Weighted clusters for the spin-1/2 ring-exchange model on the triangular kagome lattice, J = (1, 1), K = 0.2

Spins 1/2 sit on the infinite triangular kagome lattice (a kagome lattice with a small triangle set into each triangle). Its 2D cell has nine sites (A1 to A3, B1 to B6), and B5(0,−1) is B5 shifted by (0,−1) cells. Each cell's 18 bonds form two symmetry classes:
class 1, J₁ = 1: A1–B1, A1–B3, A1–B5(0,−1), A1–B6(0,−1), A2–B1, A2–B2, A2–B4, A2–B5, A3–B2, A3–B3, A3–B4(−1,0), A3–B6(−1,0) (making a connected net)
class 2, J₂ = 1: B1–B2, B1–B3, B2–B3, B4–B5, B4–B6, B5–B6 (making triangles)
H = Σ J Sᵢ·Sⱼ + K Σ R counts each bond once, with K = 0.2 and ħ = 1. Each cell has a term R on the rings A1–B1–B2–B3, A1–B5(0,−1)–B4(0,−1)–B6(0,−1), A2–B1–B3–B2, A2–B4–B6–B5, A3–B2–B1–B3 and A3–B4(−1,0)–B5(−1,0)–B6(−1,0). It is the cyclic permutation of the four spins plus its inverse. Bound the ground-state energy per site, e.

Bounds are rounded outwards (lower ones down, upper ones up). Unless stated otherwise, gaps and percentages come from the printed numbers.

Let c₁, c₂ be the means of ⟨S·S⟩ over each class and r that of ⟨R⟩ over the rings. Then e = (4/3)c₁ + (2/3)c₂ + (2/15)r. One bond has S·S = −3/4, 1/4 at total spin 0, 1, with levels −0.75, 0.25. R lies between −2 and 2. Term by term, e ≥ −2 × 0.75 − (2/3) × 0.4 > −1.7667.

Any state bounds e from above. These repeat a unit along the given cell vectors, perhaps with commuting or disjoint gates on top, so that interval arithmetic can evaluate them on the infinite lattice.
optimized unit | repeated by | e ≤
nine unentangled spins | (1,0) (0,1) | −0.2550
one 15-site and one 12-site cluster | (1,0) (1,−3) | −0.4932
one 15-site and one 12-site cluster joined by one 4-site, three 3-site and one 2-site gate | (1,0) (1,−3) | −0.4983

For Anderson's cluster bound, spread one cell's total couplings, 12 for c₁, 6 for c₂ and 1.2 for r, over the matching terms in a cluster, to make an operator W. Averaged over its symmetry copies, ⟨W⟩ = 9e in the ground state, so e ≥ λ/9 for its lowest eigenvalue λ. The weights can be tuned, and other terms added with weights that cancel over equivalent places, since neither changes that average. These are six of 42 clusters tried with tuned weights, each the best trade-off of bound and simplicity in its size range, except II, picked as a weaker contrast:
I, B1 with two of its four neighbours and three further sites: B1, B2, B3, A3, B4(−1,0), B6(−1,0)
II, a class-2 triangle with its three neighbours: B1, B2, B3, A1, A2, A3
III, A1 with its four neighbours and three further sites: A1, B1, B3, B5(0,−1), B6(0,−1), B2, B4(0,−1), A2(0,−1)
IV, B1 with its four neighbours and six further sites: B1, B2, B3, A1, A2, B4, B6(0,−1), B5, B5(0,−1), B6, B4(0,−1)
V, B1 with its four neighbours and eight further sites: B1, B2, B3, A1, A2, B4, B6(0,−1), B5, B5(0,−1), B6, B4(0,−1), A3(1,0), A3(1,−1)
VI, A1 with its four neighbours and ten further sites: A1, B1, B3, B5(0,−1), B6(0,−1), B2, B4(0,−1), A2, A3, A2(0,−1), A3(1,−1), B4, B2(0,−1), B4(−1,0), B2(1,−1)

The table has certified lower bounds on e, with the number of free weights in brackets. The gap is from a row's best bound to the best trial state's energy, relative to 0.5316, that state's depth below the infinite-temperature energy 1/30.
cluster | sites | bonds by class | equal weights | tuned weights | added pair terms | added four-site terms | gap | seconds
I | 6 | 4+4 | −0.6257 | −0.5884 (3) | none free | −0.5871 (6) | 17% | 0.1
II | 6 | 6+3 | −0.7046 | none free | none free | none free | 39% | <0.1
III | 8 | 6+6 | −0.6533 | −0.5443 (12) | −0.5394 (19) | −0.5339 (97) | 6.7% | 0.4
IV | 11 | 8+9 | −0.6016 | −0.5340 (8) | −0.5311 (14) | −0.5257 (86) | 5.2% | 5
V | 13 | 12+9 | −0.6021 | −0.5312 (11) | −0.5273 (22) | not run | 5.5% | 3
VI | 15 | 16+6 | −0.6042 | −0.5369 (5) | −0.5261 (12) | not run | 5.2% | 16
On IV, tuned weights close 65% of the gap from −0.6016, added pair terms 2.8% and added four-site terms 5.2%.

Number the sites of V from 1 to 13. Each row's terms share its weight evenly.
for | terms | equal weight | mean in a ground state of that W | tuned weight
c₁ | 1–4, 1–5 | 2 | −0.183 | 3.498
c₁ | 2–5, 3–4 | 2 | −0.211 | 3.028
c₁ | 4–7, 5–6 | 2 | −0.320 | 2.596
c₁ | 4–9, 5–8 | 2 | −0.439 | 2.515
c₁ | 6–12, 7–13 | 2 | −0.335 | 0.204
c₁ | 10–12, 11–13 | 2 | −0.511 | 0.159
c₂ | 1–2, 1–3 | 4/3 | 0.040 | 2.667
c₂ | 2–3 | 2/3 | −0.586 | 0.925
c₂ | 6–8, 7–9 | 4/3 | 0.116 | 1.306
c₂ | 6–10, 7–11 | 4/3 | 0.165 | 0.544
c₂ | 8–10, 9–11 | 4/3 | −0.064 | 0.558
r | 4–1–2–3, 5–1–3–2 | 0.4 | −0.567 | 0.626
r | 4–9–11–7, 5–6–10–8 | 0.4 | −1.239 | 0.514
r | 12–6–8–10, 13–11–9–7 | 0.4 | −1.621 | 0.06
Equal weights let c₂ be −0.586 on 2–3 but 0.165 on the equivalent 6–10. Tuning gives these two terms the weights 0.93 and 0.27, and both means become −0.073 in a mixture of the tuned W's lowest states. For total Sᶻ = 1/2, 3/2, 5/2, 7/2, 9/2, W's lowest levels are −4.7810, −4.7809, −4.7703, −4.4266, −3.5750, and no other sector goes below the least of them. With these rounded weights, interval Cholesky factorization proves W ≥ −4.7811, so e ≥ −0.5313. The table's −0.5312 comes from a separate certificate, with the weights tuned to seven decimals.

That optimum still tells apart operators that the lattice makes equivalent. Added terms equalize the sets (a) and (b) in turn, each the best of up to four tried, using five of the eleven further free weights.
set | added terms | mean just before its turn | weight
(a) | S·S on 2–4, 3–5 | −0.010 | −0.219
(a) | S·S on 4–11, 5–10 | 0.043 | 0.387
(a) | S·S on 8–12, 9–13 | −0.194 | −0.168
(b) | S·S on 1–10, 1–11 | 0.011 | 0.037
(b) | S·S on 2–7, 3–6 | 0.001 | −0.068
(b) | S·S on 2–9, 3–8 | 0.009 | −0.046
(b) | S·S on 2–10, 3–11 | 0.045 | 0.077
The 14 earlier weights are now 3.433, 2.847, 2.68, 2.544, 0.289, 0.207, 2.426, 0.778, 1.261, 0.84, 0.695, 0.617, 0.531, 0.052. With this rounding, W ≥ −4.7463, so e ≥ −0.5274, a gain of 0.0039. With unrounded weights, the two steps bring 95% and 5% of the gain. The table's −0.5273 comes from a separate certificate, with all 22 free weights tuned to seven decimals.

The best lower bound is the table's entry for IV with added four-site terms, whose certificate isn't printed. So −0.5257 ≤ e ≤ −0.4983, which is 0.2433 to 0.2707 below the unentangled state's −0.2550. Diagonalizing 18 sites with periods (1,0) (1,−2) gives an uncertified −0.5123.
uncertified mean | optimum of cluster IV | best trial state | difference × coefficient in e
c₁ | −0.2512 | −0.2355 | 0.0209
c₂ | −0.0704 | −0.0762 | −0.0039
r | −1.0782 | −1.0008 | 0.0103
The last column adds up to 0.0273, which differs from cluster IV's gap of 0.0274 owing to rounding.

Retuning cluster V, without added terms, at other values of K gives these bounds, beside its uncertified means:
K | e ≥ | c₁ | c₂ | r
−0.4 | −0.6597 | −0.23 | −0.25 | 0.73
−0.2 | −0.5636 | −0.23 | −0.25 | 0.71
0 | −0.4723 | −0.24 | −0.24 | 0.61
0.4 | −0.7004 | −0.19 | −0.12 | −1.38
0.6 | −0.8931 | −0.15 | −0.15 | −1.49
1 | −1.3045 | −0.10 | −0.17 | −1.57
Used as a trial state at another K, the original ground state has energy e + ((2/3)r)(K − 0.2), which can't be below that row's bound. Since e ≤ −0.4983, K = 0.6 gives r ≥ (−0.8931 + 0.4983)/(4/15) ≥ −1.481 and K = 0 gives r ≤ (−0.4723 + 0.4983)/(−2/15) ≤ −0.195.